The head of the 1 ← 0 band of ²⁰⁰Hg¹²⁷I

For the ²Σ⁺ state of ²⁰⁰Hg¹²⁷I, with electron spin ignored, let ρ = r/(2.832 Å) > 0 be the scaled bond length and z = 1 − 1/ρ. At rotational quantum number J, in cm⁻¹,

H_J = 0.02707(−d²/dρ² + J(J + 1)/ρ²) + V, V = 109600z² − 314000z³ + 58000z⁴ − 504000z⁵ + 11000000z⁶.

The constant B = 0.02707 belongs to the reduced mass 77.635 u. V was fitted to B3LYP/def2-TZVPP energies from 2.62 to 3.20 Å (rms error 0.3 cm⁻¹ about its unrounded minimum) and made to keep a single well outside that range; the rounded numbers define H_J.

Its eigenvalues are E(v, J), v = 0, 1, …. The R branch has lines R(J) = E(1, J + 1) − E(0, J). Find a J at which they stop rising and turn back, and prove it. All claims are about this model, not about experiment.

Bounds, including derived ones, are rounded outwards (lower ones down, upper ones up). Widths come from the rounded bounds, not all of which are printed.

An uncertified grid solution has rotational constants B₀ = 0.0269915 and B₁ = 0.0268328. With m = J + 1 the lines are then near 107.52 + 0.0538243m − 0.0001587m², highest at J ≈ 168.6. The centrifugal term −4Dm³, with D = 0.02707²/109600 = 6.69×10⁻⁹, moves this to 161.9, and the grid's own lines peak at J = 156. A proof needs opposite signs for

R(156) − R(155) = E(1, 157) − E(1, 156) − E(0, 156) + E(0, 155),
R(157) − R(156) = E(1, 158) − E(1, 157) − E(0, 157) + E(0, 156).

Upper bounds alone decide neither. Sharp lower bounds up to v = 1 need a rough one on v = 2. Sturm's theorem gives V ≥ 61000(z + 0.002)² − 1 on z < 1. This Kratzer potential has the exact levels 61000·1.002²·(1 − g/n²) − 1, with g = 61000/0.02707 = 2253417.07 and n = v + ½ + √(g + (J + ½)²). Hence E(2, 155) ≥ 849.4 (n = 1511.671069), E(2, 156) ≥ 857.7 (n = 1511.774434), E(2, 157) ≥ 866 (n = 1511.878454) and E(2, 158) ≥ 874.3 (n = 1511.983129).

At J = 157, the 2 functions ρ^(1938.6 + k) exp(−1920ρ), k = 0, 1, have Ritz values θ = 719.658, 823.251, rounded up. The residuals (H − θᵢ)φᵢ of the Ritz vectors have the Gram matrix

G ≈ [9.967, −4.495; −4.495, 38.32].

The distances to 866 are d = 146.3, 42.75. Lehmann's lower bounds are the eigenvalues of the matrix form of Temple's formula,

θᵢδᵢⱼ − Gᵢⱼ/√(dᵢdⱼ) ≈ [719.589, 0.057; 0.057, 822.354],

namely E(0, 157) ≥ 719.589 and E(1, 157) ≥ 822.354.

The table's first two rows take their upper bounds from ρ^1938.6 to ρ^1939.6, times exp(−1920ρ), and each later row adds one power at either end. Widths of enclosures are relative to 2B = 0.05414, the spacing of lines near the band's origin. Bounds that are not printed are kept to 7 decimals. Lehmann's times leave out optimizing the Kratzer potential and the exponents.

lower bounds | width of E(0, 157) | width of E(1, 157) | R(156) − R(155) | R(157) − R(156) | time
Kratzer | 25300% | 68700% | [−51, 51] | [−51, 51] | 300 ms
Lehmann, 2 functions | 127% | 1660% | [−1.0, 1.0] | [−1.0, 1.0] | 20 ms
Lehmann, 4 functions | 1.4% | 1600% | [−0.9, 0.9] | [−0.9, 0.9] | 20 ms
Lehmann, 6 functions | 0.23% | 5.2% | [−0.0029, 0.0031] | [−0.0033, 0.0027] | 30 ms
Lehmann, 8 functions | 0.00055% | 0.13% | [0.00001, 0.00015] | [−0.00039, −0.00023] | 30 ms
Lehmann, 10 functions | 0.00018% | 0.013% | [0.000074, 0.000088] | [−0.000312, −0.000297] | 40 ms
Lehmann, 12 functions | 0.00018% | 0.00037% | [0.0000807, 0.0000812] | [−0.0003050, −0.0003045] | 50 ms

Both signs are first decided with 8 functions. The last row gives

J | E(0, J) | E(1, J + 1) | R(J)
155 | [702.9399032, 702.9399033] | [814.8115263, 814.8115264] | [111.8716230, 111.8716232]
156 | [711.2569601, 711.2569602] | [823.1286641, 823.1286643] | [111.8717039, 111.8717042]
157 | [719.6259557, 719.6259558] | [831.4973550, 831.4973551] | [111.8713992, 111.8713994]

So the R branch of ²⁰⁰Hg¹²⁷I turns back at J = 156, about 4.35 cm⁻¹ above the band's origin. The rigid estimate 168.6 is 13 lines too late, and the corrected one, 161.9, is 6 lines too late.

Gaps and ratios use the printed bounds unless stated. Intermediate decimals and uncertified values are each rounded from full precision.